Diffusion coefficient of a generalized exclusion process with up to 2 particles a site

Each site of an infinite chain holds 0 to 2 particles. Strings of adjacent sites change at these rates:
10 ⇌ 01: 1 both ways
11 ⇌ 02: 2 forward, 1 back
20 ⇌ 11: 1 forward, 2 back
21 ⇌ 12: 4 both ways
In equilibrium the sites are independent, and 0, 1, 2 have probabilities 1/11, 2/11, 8/11. Particles are conserved, so there is no gap: if nothing else is conserved, hydrodynamics predicts that a wave of small wave number k relaxes at the rate Dk². Bound the Green–Kubo coefficient D.

Bounds are rounded outwards (lower ones down, upper ones up). Percentages come from the printed bounds, and the one after “at least” is rounded down.

The density is 18/11, and the particle number's variance per site is χ = 50/121. By the Varadhan–Spohn formula, Dχ is the infimum of ΣPc(d + δG)². The sum is over the forward moves, of probability P, rate c and particle displacement d, and δG is the change in any weighted count G of local patterns. G = 0 gives Dχ ≤ (2/121) + (4/121)(2) + (8/121) + (16/121)(4) = 82/121, so D ≤ 41/25.

Upper bounds. Let N count a pattern, with * for any site. Scaling one count optimally removes b²/A, where b = ΣPc·d·δG and A = ΣPc·δG². For G = N(12) − N(21), the flux Pc, in units of 1/14641, splits by (d, δG) as (1, −1): 480, (1, 0): 7746, (1, 1): 1504, (1, 2): 192. The distinct gains from a pattern of up to 3 sites that contains no 0, alone or less its mirror image:
G | b | A | D ≤
N(12) | 64/1331 | 0.2907 | 1.621
N(112) | 128/14641 | 0.2421 | 1.640
N(122) | 512/14641 | 0.2253 | 1.627
N(12) − N(21) | 128/1331 | 0.1880 | 1.521
N(112) − N(211) | 256/14641 | 0.05152 | 1.626
N(122) − N(221) | 0.06994 | 0.1662 | 1.569
Together, N(12) − N(21) and N(122) − N(221) have A = [[2752/14641,10752/161051], [10752/161051,294400/1771561]] and b = (128/1331, 0.06994). The weights −A⁻¹b = (−0.422, −0.251) remove b·A⁻¹b, and give D ≤ 1.500.

Lower bounds. Take other reversible rates a, of either sign, on the same moves, such that forward minus backward rates in a window equal h(window less its last site) − h(window less its first). Then ΣPa·δG = 0 for every G, and Cauchy–Schwarz gives Dχ ≥ (ΣPad)²/Σ(Pa²/c).
With each rule padded to 2 sites, take a = −1 for 10→01, 2 for 11→02, 1 for 20→11, 2 for 21→12. Then h = −[1] + [2], where brackets test a pattern. So Dχ ≥ (46/121)²/(34/121), and D ≥ 529/425.
With each rule padded to 4 sites, take a = −4 for 0100→0010, 3 for 0101→0011, −4 for 0102→0012, 3 for 1100→1010, 10 for 1101→1011, 3 for 1102→1012, −4 for 2100→2010, 3 for 2101→2011, −4 for 2102→2012, 14 for 0110→0020, 12 for 0111→0021, 20 for 0112→0022, 14 for 1110→1020, 12 for 1111→1021, 20 for 1112→1022, 6 for 2110→2020, 4 for 2111→2021, 12 for 2112→2022, 7 for 0200→0110, 7 for 0201→0111, 3 for 0202→0112, 6 for 1200→1110, 6 for 1201→1111, 2 for 1202→1112, 10 for 2200→2110, 10 for 2201→2111, 6 for 2202→2112, 10 for 0210→0120, 17 for 0211→0121, 14 for 0212→0122, 17 for 1210→1120, 24 for 1211→1121, 21 for 1212→1122, 14 for 2210→2120, 21 for 2211→2121, 18 for 2212→2122. Then h = −4[*1*] + 7[*11] + 7[*2*] − [*21] + 3[*22] − 7[1*1] + 7[11*] + 2[111] − 14[112] − [12*] + 15[121] + [122] + 4[2*2] − 14[211] − 8[212] + 3[22*] + [221] − 7[222]. So Dχ ≥ (4272/1331)²/(253464/14641), and D ≥ 1.440.

Optimizing over all patterns, or all such rates, within a window:
sites | independent choices of a | D ≥ | D ≤ | seconds
2 | 2 | 1.246 | 1.521 | <0.01
3 | 2 | 1.246 | 1.499 | 0.01
4 | 8 | 1.440 | 1.494 | 0.09
5 | 16 | 1.449 | 1.493 | 0.9
6 | 54 | 1.479 | – | 0.6

So 1.479 ≤ D ≤ 1.493, a width of 0.94% of the upper bound. The uncorrelated estimate G = 0 is too high by at least 9.8%. With the same rates at other densities (a on 5 sites, G on 4):
density | bound from G = 0 | D ≥ | D ≤
34/107 | 0.7940 | 0.7021 | 0.7055
22/23 | 1.000 | 0.7828 | 0.8101
150/79 | 2.587 | 2.529 | 2.543
1314/667 | 3.361 | 3.350 | 3.354